H₄³⁺ as a chain with a short middle bond, lowest δ state: a lower bound from the local energy, built term by term

An electron moves around these fixed nuclei, with positions (x, y, z) in bohr:
  1: charge 1 at (0, 0, −5.76)
  2: charge 1 at (0, 0, −1.6)
  3: charge 1 at (0, 0, 1.6)
  4: charge 1 at (0, 0, 5.76)
E is the lowest level that is odd in x and y. In atomic units, without the constant repulsion between the nuclei, H = −∇²/2 + V, where V is the sum over the nuclei of −(charge)/(distance from the nucleus). The lowest such state is χ = xy times a positive function, as it has no nodes beyond those that its symmetry forces. Since ∇²χ = 0, ∇²(χf) = χΔf, where Δf = ∇²f + 2∇χ·∇f/χ.
A variational calculation with many Gaussians gives E ≈ −0.4824 (computed). The task is to prove a lower bound without a basis set.

Terms that are alike share a coefficient, and are written as sums:
  Σ is over all the nuclei
  Σ_A is over nuclei 1 and 4
  Σ_B is over nuclei 2 and 3
  Σ_L is over the pairs (1, 2) and (4, 3), 4.2 apart
Inside a sum, a is the electron's distance from the first nucleus and b from the second. So |∇a| = 1 and Δa = 6/a, and c = ∇a·∇b is the cosine of the angle between the directions to the two nuclei. Also r² = x² + y² + z².

The local energy of φ = χ exp(−S) is
  W = Hφ/φ = V + ΔS/2 − |∇S|²/2.
For any state ψ of this symmetry, integration by parts gives ⟨ψ|H − W|ψ⟩ = ∫|∇ψ − ψ∇φ/φ|²/2 ≥ 0, so E ≥ inf W (Barta's inequality). Here S must be finite inside the region. It may have cusps, but no kink across a surface, which would add a delta function to W. W is concave in the coefficients of S, so optimizing them is a convex problem with one constraint for each configuration, and only a few constraints are active. Adding a multiple of f to S changes W at the rate Δf/2 − ∇S·∇f. It can raise the best bound by at most its coefficient times the sum of these rates, weighted by the active constraints' Lagrange multipliers. Limits are for ε → 0⁺. Where W diverges, the constraint is that its leading coefficient is not negative, and the rates are those of that coefficient. The rates use the printed coefficients. Multipliers and optimized values are only computed. The multipliers add up to 1, apart from those where W diverges, and negligible ones are left out. “Proved” means that W ≥ the bound was verified for all configurations by interval arithmetic on boxes, with 1/r as a coordinate far away, and with each pole bounded through its coefficient. Proved bounds are rounded down, and the gaps and their percentages come from the bounds and E as printed.

Start with S = α Σ_A(a) + β Σ_B(a), a product of orbitals on all the nuclei. W's poles at the nuclei must not be negative, so α ≥ 1/3 and β ≥ 1/3. But far away all the ∇a are parallel, so |∇S|² tends to at least 16/9, and the best bound is only −8/9. S needs each cusp only near its own nucleus.

Each new term comes from a scan of simple ones, with additive constants sized from the variational calculation. Every candidate in turn is added, with all the coefficients roughly optimized, and one is picked by how close its bound comes to the computed E, with a penalty for a long formula. The other candidates shown are sampled afterwards, favouring those that gain, but leaving out any that beat it or nearly tie. Pairs of the candidates shown are tried too, though some may be skipped. A pair is kept only if it looks clearly better than those tried that include the term picked and have no tiny coefficient. The search also tries dropping a term that it added earlier, or changing any additive constant in it. These tries are reported only when they are adopted.

Round 1. About 120 candidates are tried for a term γf, including these:
  f = ln(0.5 Σ_A(exp(−0.4a)) + Σ_B(exp(−0.4a))).
  f = ln(50 + r²), Δf = 14/(50 + r²) − 4r²/(50 + r²)².
  f = z²/(5 + r²)², Δf = 2/(5 + r²)² − 44z²/(5 + r²)³ + 24r²z²/(5 + r²)⁴.
  f = 1/Σ(a), for which, with m for the sum, ∇m = Σ((1)∇a), Δm = Σ(6/a) and Δf = 2|∇m|²/m³ − Δm/m².
  f = Σ_L(1/(20 + ab)), Δf = Σ_L(−6a/(b(20 + ab)²) − 6b/(a(20 + ab)²) − 2c/(20 + ab)² + 2a²/(20 + ab)³ + 2b²/(20 + ab)³ + 4abc/(20 + ab)³).
With all the coefficients optimized again:
  f | best γ | bound
  ln(0.5 Σ_A(exp(−0.4a)) + Σ_B(exp(−0.4a))) | −0.87 | −0.4859
  ln(50 + r²) | no gain (meaning under about 1% of what is left to gain)
  z²/(5 + r²)² | no gain
  1/Σ(a) | −88 | −0.5366
  Σ_L(1/(20 + ab)) | −37 | −0.5190
Keep ln(0.5 Σ_A(exp(−0.4a)) + Σ_B(exp(−0.4a))), so that S = α Σ_A(a) + β Σ_B(a) + γ ln(0.5 Σ_A(exp(−0.4a)) + Σ_B(exp(−0.4a))).
With γ = −0.87, β = 0.11 and α = 0.161, E ≥ −0.4861 is proved, which leaves a gap of 0.0037 to the computed E.
At the optimum, the active constraints are:
  (1) (3.9, 0, 0), 4.2 from nuclei 2 and 3: multiplier 0.88
  (2) (0, 0, 9.1), 3.3 from nucleus 4: multiplier 0.12

Round 2. About 100 candidates are tried for a term δf, including these:
  f = 1/Σ(a).
  f = Σ_L(ln(a + b)), Δf = Σ_L(6/(a(a + b)) + 6/(b(a + b)) − 2(1 + c)/(a + b)²).
  f = Σ_A(√(20 + a²)), Δf = Σ_A(7/√(20 + a²) − a²/((20 + a²)√(20 + a²))).
  f = Σ_L(1/(20 + ab)).
  f = ln(Σ(1/(10 + a))), for which, with m for the sum, ∇m = Σ((−1/(10 + a)²)∇a), Δm = Σ(2/(10 + a)³ − 6/(a(10 + a)²)) and Δf = Δm/m − |∇m|²/m².
With all the coefficients optimized again:
  f | rates at (1), (2) | weighted sum | best δ | bound
  1/Σ(a) | 0.00031, 0.0017 | 0.00048 | 2.2 | −0.4849
  Σ_L(ln(a + b)) | −0.0077, −0.12 | −0.021 | −0.11 | −0.4839
  Σ_A(√(20 + a²)) | 0.11, −0.59 | 0.026 | 0.082 | −0.4837
  Σ_L(1/(20 + ab)) | 0.00064, 0.0022 | 0.00083 | 1.4 | −0.4848
  ln(Σ(1/(10 + a))) | −0.0011, 0.020 | 0.0014 | 1.7 | −0.4846
Keep Σ_A(√(20 + a²)), so that S = α Σ_A(a) + β Σ_B(a) + γ ln(0.5 Σ_A(exp(−0.4a)) + Σ_B(exp(−0.4a))) + δ Σ_A(√(20 + a²)).
With δ = 0.08, γ = −0.903, β = 0.1036 and α = 0.0948, E ≥ −0.48371 is proved, which leaves a gap of 0.0013.
At the optimum, the active constraints are:
  (1) (4.6, 0, 0), 4.9 from nuclei 2 and 3: multiplier 0.78
  (2) (2.4, 0, 0), 2.9 from nuclei 2 and 3: multiplier 0.15
  (3) (0, 0, 10.3), 4.5 from nucleus 4: multiplier 0.05
  (4) (0, 0, 6.6), 0.84 from nucleus 4: multiplier 0.02

Round 3. About 90 candidates are tried for a term ηf, including these:
  f = z²/(5 + r²)².
  f = Σ_A(1/(20 + a²)), Δf = Σ_A(8a²/(20 + a²)³ − 14/(20 + a²)²).
  f = Σ_L((a − b)²), Δf = Σ_L(28 − 12a/b − 12b/a − 4c).
  f = Σ_L(a/(a + b)), Δf = Σ_L(6/(a(a + b)) − 2(4 + c)/(a + b)² − 6a/(b(a + b)²) + 4a(1 + c)/(a + b)³).
With all the coefficients optimized again:
  f | rates at (1), (2), (3), (4) | weighted sum | best η | bound
  z²/(5 + r²)² | 0.0015, 0.0086, 0.00062, −0.000081 | 0.0025 | 0.40 | −0.48297
  Σ_A(1/(20 + a²)) | 0.00093, −0.00091, 0.0022, −0.012 | 0.00046 | 0.68 | −0.48360
  Σ_L((a − b)²) | 0.84, −3.4, −3.2, −26 | −0.53 | −0.0016 | −0.48340
  Σ_L(a/(a + b)) | 0.0087, −0.050, 0.0019, 0.37 | 0.0068 | 0.024 | −0.48363
Keep z²/(5 + r²)², so that S = α Σ_A(a) + β Σ_B(a) + γ ln(0.5 Σ_A(exp(−0.4a)) + Σ_B(exp(−0.4a))) + δ Σ_A(√(20 + a²)) + ηz²/(5 + r²)².
With η = 0.4, δ = 0.08, γ = −0.904, β = 0.0988 and α = 0.1001, E ≥ −0.483 is proved, which leaves a gap of 0.00060.
At the optimum, the active constraints are:
  (1) (4.43, 0, 0), 4.7 from nuclei 2 and 3: multiplier 0.76
  (2) (1.8, 0, 3.5), 2.6 from nucleus 3: multiplier 0.09
  (3) (0, 0, 10.7), 4.9 from nucleus 4: multiplier 0.09
  (4) (1.7, 0, 0.9), 1.8 from nucleus 3: multiplier 0.06

Round 4. About 80 candidates are tried for a term ζf, including these:
  f = ln(Σ(1/(10 + a²))), for which, with m for the sum, ∇m = Σ((−2a/(10 + a²)²)∇a), Δm = Σ(8a²/(10 + a²)³ − 14/(10 + a²)²) and Δf = Δm/m − |∇m|²/m².
  f = Σ_L(b/(1 + a)), Δf = Σ_L(6/(b(1 + a)) − 6b/(a(1 + a)²) − 2c/(1 + a)² + 2b/(1 + a)³).
  f = Σ_A(1/(50 + a²)), Δf = Σ_A(8a²/(50 + a²)³ − 14/(50 + a²)²).
  f = Σ_B(1/(20 + a²)), Δf = Σ_B(8a²/(20 + a²)³ − 14/(20 + a²)²).
One more from the sample is left out, because its weighted sum of rates is unreliable.
With all the coefficients optimized again:
  f | rates at (1), (2), (3), (4) | weighted sum | best ζ | bound
  ln(Σ(1/(10 + a²))) | 0.031, −0.17, 0.10, −0.22 | 0.0041 | 0.028 | −0.48286
  Σ_L(b/(1 + a)) | −0.013, 0.030, −0.015, 0.22 | 0.0047 | 0.0022 | −0.48296
  Σ_A(1/(50 + a²)) | 0.00026, −0.0017, 0.00082, −0.0010 | 0.000058 | 3.0 | −0.48285
  Σ_B(1/(20 + a²)) | 0.0016, −0.0039, 0.0018, −0.013 | 0.00025 | 0.37 | −0.48289
Keep Σ_A(1/(50 + a²)), so that S = α Σ_A(a) + β Σ_B(a) + γ ln(0.5 Σ_A(exp(−0.4a)) + Σ_B(exp(−0.4a))) + δ Σ_A(√(20 + a²)) + ηz²/(5 + r²)² + ζ Σ_A(1/(50 + a²)).
With ζ = 3, η = 0.42, δ = 0.078, γ = −0.93, β = 0.0948 and α = 0.1048, E ≥ −0.48288 is proved, which leaves a gap of 0.00048.

In all, S = 0.1048 Σ_A(a) + 0.0948 Σ_B(a) − 0.93 ln(0.5 Σ_A(exp(−0.4a)) + Σ_B(exp(−0.4a))) + 0.078 Σ_A(√(20 + a²)) + 0.42z²/(5 + r²)² + 3 Σ_A(1/(50 + a²))
gives E ≥ −0.48288. The gap is 0.10% of the binding energy, −E.